Closing an energy window from both sides: 9 electrons in 7 orbitals of Ni(CO)₄⁺

Ni(CO)₄⁺, square planar at the metal. It lies in the xy plane. Bond lengths in Å: Ni–C2, Ni–C4 1.76; C2–O3, C4–O5 1.15. We keep 9 electrons in 7 delocalized ROHF/6-31G orbitals of the doublet, named by their main parts, and freeze the other 74. Filled in the mean field: 1 = σ(Ni–C2) + σ(Ni–C4), 2 = σ(Ni–C2) − σ(Ni–C4), 3 = πz(C4–O5) + [pz(C2) + pz(C4) + pz(C6) + pz(C8)], 4 = πz(C4–O5) − [pz(C2) + pz(C4) + pz(C6) + pz(C8)]. Half filled: 5 = dz²(Ni). Empty: 6 = dx²−y²(Ni), 7 = pz(C2) − pz(O3) − pz(C4) + pz(O5).

H = Σ h_pq E_pq + ½ Σ (pq|rs)(E_pq E_rs − δ_qr E_ps), where E_pq = a_p†a_q + b_p†b_q, and a and b annihilate up and down electrons. Our bounds are for this finite model, defined by these rounded integrals, with h_pq = h_qp, (pq|rs) = (qp|rs) = (rs|pq) and all others zero. Repulsion integrals under 6 were replaced by their mean field. All energies are in millihartree.
h11 = −3744, h22 = −3470, h33 = −3078, h44 = −2650, h55 = −3800, h66 = −3407, h77 = −2644, h12 = 175, h15 = 108, h16 = −223, h25 = 16, h26 = −89, h34 = 37, h37 = 140, h47 = −60, h56 = 25
(11|11) = 464, (11|22) = 434, (11|33) = 249, (11|44) = 286, (11|55) = 474, (11|66) = 457, (11|77) = 325, (22|22) = 430, (22|33) = 258, (22|44) = 277, (22|55) = 364, (22|66) = 372, (22|77) = 334, (33|33) = 601, (33|44) = 222, (33|55) = 208, (33|66) = 219, (33|77) = 323, (44|44) = 265, (44|55) = 314, (44|66) = 301, (44|77) = 246, (55|55) = 1020, (55|66) = 743, (55|77) = 270, (66|66) = 673, (66|77) = 281, (77|77) = 353
(12|12) = 205, (13|13) = 9, (14|14) = 16, (15|15) = 13, (16|16) = 90, (17|17) = 25, (23|23) = 11, (24|24) = 15, (26|26) = 42, (27|27) = 35, (34|34) = 37, (37|37) = 77, (45|45) = 8, (47|47) = 52, (56|56) = 31, (67|67) = 8
(11|15) = −21, (11|16) = 20, (11|34) = −27, (11|37) = −44, (11|47) = −17, (11|56) = −13, (22|15) = −8, (22|16) = −25, (22|34) = −24, (22|37) = −45, (22|47) = −18, (22|56) = −9, (33|12) = −107, (33|16) = −21, (33|25) = −8, (33|26) = 51, (33|34) = 92, (33|37) = 69, (33|47) = 100, (44|12) = 15, (44|16) = 11, (44|26) = −7, (44|34) = −10, (44|47) = −11, (55|15) = −56, (55|16) = 194, (55|34) = −31, (55|37) = −32, (55|47) = −13, (66|15) = −39, (66|16) = 147, (66|34) = −28, (66|37) = −34, (66|47) = −13, (77|16) = −29, (77|34) = 7, (77|37) = −11, (77|56) = −6
(12|25) = 8, (12|26) = −86, (12|37) = 38, (12|47) = −78, (13|14) = −7, (13|17) = −9, (13|23) = −9, (13|27) = 14, (14|27) = −21, (14|45) = 7, (15|16) = −19, (15|56) = 14, (16|37) = 6, (17|23) = 12, (17|24) = −18, (17|67) = −14, (23|24) = −7, (23|27) = −12, (23|67) = −7, (24|67) = 9, (26|37) = −18, (26|47) = 36, (27|36) = −6, (27|45) = −6, (27|46) = 7, (34|37) = 46, (34|47) = 21

We want a narrow window on the energy E of the lowest doublet. Is the lower bound or the trial state more at fault? The variational 2-RDM (two-electron reduced density matrix) lower bound, or bootstrap, is a semidefinite program. Its unknowns are the one- and two-body moments (expectation values), and it minimizes ⟨H⟩ under conditions that the true state meets. The moments that it finds, the minimizer, need not be those of any state. They can be taken real, and averaged over spin rotations and the changes of orbitals' signs that leave H unchanged. For an open shell, averaging over rotations makes the program smaller but the bound weaker. We start with the sum rules ⟨N⟩ = 9, ⟨E_pq N⟩ = 9⟨E_pq⟩ and ⟨S²⟩ = ¾, and with ⟨O†O⟩ ≥ 0 for every O that removes two electrons (the P condition), adds two (Q) or moves one (G). At each step we try further conditions, going on to larger ones, up to a limit, if none gains much. We shortlist them by their results, and from that list keep the cheapest that gains at least nine tenths as much as the best. We then try some larger trial states, and take the smallest that would gain more than that condition did. As if full CI were out of reach, we allow at most 416 coefficients.

For orbital 1, say, n1 = E11, m1 = 2 − n1, q1 = n1 − 1, S1 is its spin, and z1, s1 and d1 project on zero, single and double occupation. A configuration lists the number of electrons in each orbital. The upper bound comes from a cheap configuration-interaction (CI) trial state, here CI in the configurations 2222100, 0222120, 2121111, 2202102, 2220102, 2022120, 2022102, 2112111 and 1222110, at −18928.505. Its main configurations, with their weights rounded down, are 2222100 97.9%, 2121111 0.60%, 2220102 0.41%, 0222120 0.37%, 2202102 0.28%, 1222110 0.19%. We start from the minimizer's likeliest configuration, and add others, now and later, in order of their gains in perturbation theory. Numbers are computed in floating point unless they are called proved. Proved bounds are rounded outwards. Unproved energies and gains can be off by 1 in their last digit, as we round them so that they add up. Working uses the printed numbers, an expectation value given without working uses the unrounded moments, and a 0 may be a small number rounded.

Step 1. P, Q and G give −18936.899, which leaves a gap of 8.394. We show a few of the moments, rounded, in units of 10⁻⁴. We mostly pick ones that differ a lot from the trial state's, or that a test below depends on.
moment | meaning | trial state | minimizer
d7 | orbital 7 doubly occupied | 78 | 136
q5 | excess electrons in dz²(Ni) | 0 | 235
s5 | dz²(Ni) singly occupied | 10000 | 9759
m1q5 | holes in orbital 1 times excess electrons in dz²(Ni) | 0 | −59
S4·S7 | spin correlation of orbital 4 and orbital 7 | −41 | −69
E61 | an electron from orbital 1 to dx²−y²(Ni) | 407 | 343
E62E74 | electrons from orbital 2 to dx²−y²(Ni) and from orbital 4 to orbital 7 | −1476 | −1900
Against the trial state, the minimizer changes the terms of H that move no electrons by +11.09. Among the others, it saves most on moving an electron from orbital 1 to dx²−y²(Ni) (−3.53), then two electrons from orbitals 2 and 4 to dx²−y²(Ni) and orbital 7 (−3.18), then a pair from orbital 1 to dx²−y²(Ni) (−2.23).

Erdahl's T1 condition is ⟨O†O + OO†⟩ ≥ 0 for any sum O of products of three annihilators. The three-body terms cancel. T2 is like T1, but for products of a creator followed by two annihilators. The negative eigenvalues of the whole T1 matrix, over spin orbitals, add up to −1236 in those units, with most weight on products of the orbitals 556 (15%), 256 (11%), 147 (10%) and 347 (9%). Those of T2 add up to −6133, led by 7†56 (4%), 7†47 (4%), 6†47 (4%) and 7†27 (3%).

To find the numbered tests, we scan thousands of simple inequalities at the minimizer, and pick a few that it breaks, favouring short ones with a large estimated gain.

(1) An orbital that is empty or doubly occupied acts as a spin ½ (Anderson's pseudospin), which adding a pair flips. W = ¼[(n1 − 1)(n5 − 1) + (E15² + E51²)] is a product of the pseudospins of orbital 1 and dz²(Ni). It is ¼ or −¾ if neither is singly occupied, and otherwise 0. So W ≤ ¼(1 − s5).
⟨¼(1 − s5) − W⟩ = ⟨¼ − ¼ q5 − ¼ s5 + ¼ m1q5 − ½ E51²⟩ = 2500 − ¼(235) − ¼(9759) + ¼(−59) − ½(12) = −19.25, which is impossible. The trial state gives 0.

(2) The spin of orbital 4 can couple to orbital 7 only while that holds one electron, and S4·S7 is −¾ in a singlet and ¼ in a triplet. So S4·S7 ≥ −¾ s7.
⟨¾ s7 + S4·S7⟩ = ¾(35) + (−69) ≈ −43, which is impossible. The trial state gives 10.1.

T2′ extends T2 by letting each of its two squares add its own single annihilators, on any of the same orbitals, to O. Braces limit O to some orbitals. Three sets in braces give the orbitals for each of O's three factors. Doublet or quartet limits O to that spin. We can ask that a few orbitals have a positive reduced density matrix, with only the electron numbers and spins that the other orbitals can complete. Its higher moments are new unknowns, shared with any other condition on those orbitals.
A condition's cost is its number of Lagrange multipliers: one for an equation or inequality, and r(r + 1)/2 for each spin block with r rows, which makes 3724 for P, Q and G. Its least eigenvalue is that of its matrix at the current minimizer, in the moments' units, with a row for each distinct product of operators. Its gain is the rise in the bound when we add it and solve again. A density matrix has a row for each allowed state. Higher moments are chosen to make the least eigenvalue as large as possible, even where kept conditions share them.
To search for good orbitals for a type of condition, we estimate the gains of many choices, solve with up to three of the most promising, and list the best. Other candidates may just take the orbitals of a numbered test. In all we solve with 14 conditions, and list 8.
condition | cost | least eigenvalue | gain
density matrix of {4,7} | 15 | −7.2 | 0.435
density matrix of {1,5} | 15 | −11 | 0.449
(2) for every choice of orbitals | 42 | – | 0.589
(1) for every choice of orbitals | 42 | – | 0.209
T2′ on {7}†{3,4}{3,7} | 97 | −33 | 0.548
quartet T1 on {1,2,3,4,6,7} | 210 | −22 | 0.353
T2′ on {3,4,7} | 606 | −33 | 0.566
doublet T1 on {1,2,6}{1,5,7}{2,5,6,7} | 666 | −93 | 1.967
We keep doublet T1 on {1,2,6}{1,5,7}{2,5,6,7}, and the gap falls to 6.427.

We can also lower the upper bound. The trial state has 18 coefficients, one for each spin-adapted configuration, and we try some with more.
trial state | coefficients | fall in energy
the same CI with 1121121, 0222210, 0222102 and 2121201 added | 27 | 0.962
CI with a fixed number of electrons in each group of orbitals (2 in {1,6}, 2 in {2}, 3 in {3,5}, 2 in {4,7}) | 34 | −11.187
CISD (up to two electrons moved from 2222100) | 141 | 0.671
multireference CISD (up to two electrons moved from 2222100, 2121111 or 2220102) | 373 | 1.353
The condition gained more, so the trial state stays.

Step 2.
moment | meaning | trial state | minimizer
q5 | excess electrons in dz²(Ni) | 0 | 114
s5 | dz²(Ni) singly occupied | 10000 | 9876
z1 | orbital 1 empty | 37 | 62
m1n7 | holes in orbital 1 times electrons in orbital 7 | 0 | 238
E62E74 | electrons from orbital 2 to dx²−y²(Ni) and from orbital 4 to orbital 7 | −1476 | −2009

The negative eigenvalues of T1 add up to −725, led by 167 (16%), 177 (12%), 347 (7%) and 266 (7%). Those of T2 add up to −6699, led by 2†17 (3%), 4†16 (3%), 7†47 (3%) and 1†26 (3%).

(3) An odd number of electrons in orbitals 1, 3, 4 and 7 leaves a net spin. With Y = m1 + m3 + m4 − n7 − 1 and T = S1 − S3 − S4 − S7, Y + 2Tz is odd, so its square is at least 1, and averaging over rotations gives 3Y² + 4T² ≥ 3.
⟨Y²⟩ = ⟨1 − m1 − m3 − m4 + 3 n7 + 2 z1 + 2 z3 + 2 z4 + 2 d7 + 2 m1m3 + 2 m1m4 − 2 m1n7 + 2 m3m4 − 2 m3n7 − 2 m4n7⟩ = 10000 − 146 − 93 − 277 + 3(284) + 2(62) + 2(39) + 2(45) + 2(107) + 2(59) + 2(109) − 2(238) + 2(3) − 2(174) − 2(318) = 9724
⟨T²⟩ = ⟨¾ s1 + ¾ s3 + ¾ s4 + ¾ s7 − 2 S1·S3 − 2 S1·S4 − 2 S1·S7 + 2 S3·S4 + 2 S3·S7 + 2 S4·S7⟩ = ¾(22) + ¾(14) + ¾(186) + ¾(70) − 2(2) − 2(−1) − 2(−2) + 2(−2) + 2(−7) + 2(−77) = 49
⟨3Y² + 4T² − 3⟩ = 3(9724) + 4(49) − 30000 = −632, which is impossible. The trial state gives 226. Mixing in 632/858 ≈ 74% of the trial state would repair it, so alone it can close at most that much of the gap.

(4) The spin of orbital 1 can't pair fully with dz²(Ni) and dx²−y²(Ni) at once. They have spin j ≤ 1, and its product with a spin ½ is at least −(j + 1)/2. So S1·(S5 + S6) ≥ −s1.
⟨s1 + S1·S5 + S1·S6⟩ = 22 + (−39) + (−10) = −27, which is impossible. The trial state gives 1.5.

We solve with 15 conditions, and list 8.
condition | cost | least eigenvalue | gain
(3) alone | 1 | – | 0.343
(2) for every choice of orbitals | 42 | – | 0.291
(4) for every choice of orbitals | 105 | – | 0.196
T2′ on {2,6,7}†{3,4,7}{3,4,7} | 748 | −37 | 0.662
density matrix of {1,2,5,6} | 847 | −1.2 | 2.194
density matrix of {1,3,4,7} | 847 | −0.95 | 0.962
T1 on {1,3,4,6,7} | 875 | −42 | 0.573
doublet T1 on {2,7}{1,4,6}{1,3,4,5,6} | 903 | −58 | 0.672
We keep the density matrix of {1,2,5,6}, and the gap falls to 4.233.

trial state | coefficients | fall in energy
the same CI with 1121121, 0222210, 0222102, 2121201, 1112121, 1212111, 2102112 and 2020122 added | 40 | 1.158
CI with at most one singly occupied orbital | 105 | −5.952
CISDT (up to three electrons moved from 2222100) | 345 | 1.314
CI with at most three singly occupied orbitals | 385 | −4.794
The condition gained more, so the trial state stays.

Step 3.
moment | meaning | trial state | minimizer
d7 | orbital 7 doubly occupied | 78 | 97
m1n7 | holes in orbital 1 times electrons in orbital 7 | 0 | 188
m2n7 | holes in orbital 2 times electrons in orbital 7 | 98 | 192
n6n7 | electrons in dx²−y²(Ni) times electrons in orbital 7 | 68 | 327
E62E74 | electrons from orbital 2 to dx²−y²(Ni) and from orbital 4 to orbital 7 | −1476 | −1794
Against the trial state, the minimizer changes the terms of H that move no electrons by +7.72. Among the others, it saves most on moving two electrons from orbitals 2 and 4 to dx²−y²(Ni) and orbital 7 (−2.56), then an electron from orbital 1 to dx²−y²(Ni) (−1.56), then a pair from orbital 3 to orbital 7 (−1.19).

The negative eigenvalues of T1 add up to −394, led by 177 (16%), 167 (13%), 366 (9%) and 277 (7%). Those of T2 add up to −4786, led by 4†17 (4%), 7†47 (3%), 6†17 (3%) and 7†46 (3%).

(5) W = S4·S7 − S2·S7 vanishes unless orbital 7 has an unpaired electron. If only orbital 4 has one too, W ≥ −¾, and if only 2 has, W ≥ −¼. If both have, W is 0 in the quartet and ±½√3 in the doublets. So, rounding down, W ≥ −⅞ s7.
⟨⅞ s7 + S4·S7 − S2·S7⟩ = ⅞(79) + (−65) − 20 ≈ −15.9, which is impossible. The trial state gives 5.4. So alone it can close at most 15.9/21.3 ≈ 75% of the gap.

(6) An odd number of electrons in orbitals 2, 3, 4 and 7 leaves a net spin. With Y = m2 + m3 + m4 − n7 − 1 and T = S2 + S3 + S4 + S7, Y + 2Tz is odd, so 3Y² + 4T² ≥ 3.
⟨Y²⟩ = ⟨1 − m2 − m3 − m4 + 3 n7 + 2 z2 + 2 z3 + 2 z4 + 2 d7 + 2 m2m3 + 2 m2m4 − 2 m2n7 + 2 m3m4 − 2 m3n7 − 2 m4n7⟩ = 10000 − 141 − 90 − 211 + 3(273) + 2(20) + 2(38) + 2(48) + 2(97) + 2(38) + 2(120) − 2(192) + 2(37) − 2(169) − 2(306) = 9839
⟨T²⟩ = ⟨¾ s2 + ¾ s3 + ¾ s4 + ¾ s7 + 2 S2·S3 + 2 S2·S4 + 2 S2·S7 + 2 S3·S4 + 2 S3·S7 + 2 S4·S7⟩ = ¾(100) + ¾(13) + ¾(114) + ¾(79) + 2(−6) + 2(−42) + 2(20) + 2(3) + 2(−7) + 2(−65) = 35.5
⟨3Y² + 4T² − 3⟩ = 3(9839) + 4(35.5) − 30000 = −341, which is impossible. The trial state gives 0.

We solve with 26 conditions, and list 9. From a long list like this one we also drop some at random, but never the best of all.
condition | cost | least eigenvalue | gain
(5) alone | 1 | – | 0.048
(6) alone | 1 | – | 0.280
density matrix of {2,4,7} | 104 | −0.62 | 0.088
density matrix of {2,3,4,7} | 847 | −0.71 | 0.865
density matrix of {1,3,4,7} | 847 | −0.80 | 0.347
density matrices of {3,4,6,7} and {3,5,6,7} | 1694 | −1.6 | 0.908
T2′ on {2,6,7}†{3,4,7}{2,3,6,7} | 2863 | −44 | 0.540
quartet T2 on {1,3,4,5,6,7}†{1,3,4,6,7}{2,3,4,6,7} | 4095 | −27 | 0.917
T2′ on {2,3,4,7}†{2,3,4,7}{3,4,6,7} | 6073 | −39 | 0.828
We keep the density matrix of {2,3,4,7}, and the gap falls to 3.368.

trial state | coefficients | fall in energy
the same CI with 1121121 and 0222210 added | 24 | 0.699
CISDT (up to three electrons moved from 2222100) | 345 | 1.314
multireference CISD (up to two electrons moved from 2222100 or 2121111) | 357 | 1.327
multireference CISD (up to two electrons moved from 2222100, 2121111 or 2220102) | 373 | 1.353
We move to CISDT (up to three electrons moved from 2222100), at −18929.819, and the gap falls to 2.054.

Step 4.
moment | meaning | trial state | minimizer
q5 | excess electrons in dz²(Ni) | 3 | 18
m1n7 | holes in orbital 1 times electrons in orbital 7 | 9 | 194
m3q5 | holes in orbital 3 times excess electrons in dz²(Ni) | 0 | −14
S5·S7 | spin correlation of dz²(Ni) and orbital 7 | −3 | −45
E72E64 | electrons from orbital 2 to orbital 7 and from orbital 4 to dx²−y²(Ni) | 414 | 244

The negative eigenvalues of T1 add up to −347, led by 177 (17%), 167 (13%), 366 (8%) and 455 (6%). Those of T2 add up to −3536, led by 4†17 (5%), 7†46 (3%), 1†36 (2%) and 6†17 (2%).

(7) W = ¼[(n3 − 1)(n5 − 1) + (E35² + E53²)] is a product of the pseudospins of orbital 3 and dz²(Ni). It is ¼ or −¾ if neither is singly occupied, and otherwise 0. So W ≤ ¼(1 − s5).
⟨¼(1 − s5) − W⟩ = ⟨¼ − ¼ q5 − ¼ s5 + ¼ m3q5 − ½ E53²⟩ = 2500 − ¼(18) − ¼(9979) + ¼(−14) − ½(1) = −3.25, which is impossible. The trial state gives 0.4.

We solve with 10 conditions, and list 6.
condition | cost | least eigenvalue | gain
(7) for every choice of orbitals | 42 | – | 0.007
quartet T1 | 630 | 3.6 | 0.000
density matrix of {1,5,6,7} | 847 | −1.2 | 0.763
T2′ on {1,3,4,5,6}†{1,6}{1,3,4,6} | 2810 | −33 | 0.188
T2′ on {1,5,6,7} | 2928 | −54 | 0.479
quartet T2 on {1,3,4,5,6,7}†{1,3,4,6,7}{2,3,4,6,7} | 4095 | −20 | 0.416
We keep the density matrix of {1,5,6,7}, and the gap falls to 1.291.

trial state | coefficients | fall in energy
the same CI with 0202122, 2020122 and 0220122 added | 348 | 0.085
the same CI with 0202122, 2020122, 0220122, 0022122, 2002122, 0220212, 0202212 and 0121221 added | 354 | 0.109
multireference CISD (up to two electrons moved from 2222100 or 2121111) | 357 | 0.013
multireference CISD (up to two electrons moved from 2222100, 2121111 or 2220102) | 373 | 0.039
The condition gained more, so the trial state stays.

We stop here, at our limit of four steps.

These four additions cost 3207. Leaving out each addition in turn would lose 0.000, 0.295, 0.694 and 0.763. So doublet T1 on {1,2,6}{1,5,7}{2,5,6,7} could now be dropped. For comparison, with the last trial state, P, Q and G would leave 3.553 with all of T1 at a cost of 6958, or 0.323 with all of T2′ at a cost of 74781.

For the member of the multiplet with Sz = S, which S₊ annihilates, instead of the average over rotations, P, Q and G alone would cost 10675 and leave an energy gap of 3.801.

For the conditions that we kept, the Lagrange multipliers write H as a constant plus terms with nonnegative expectation values (a sum-of-squares certificate, too long to print). Rounding them and the trial state, checking in exact arithmetic and rounding the result outwards proves −18931.110 ≤ E ≤ −18929.818.
Evaluating the certificate in the trial state shows where the remaining gap is, rounded so as to add up: 0.013 in P, 0.355 in Q, 0.400 in G, 0.158 in the density matrix of {1,2,5,6}, 0.237 in the density matrix of {2,3,4,7} and 0.128 in the density matrix of {1,5,6,7}. The other condition has under 0.001. Full CI, which is affordable here, gives −18929.936, so 0.117 of the gap is the trial state's own error.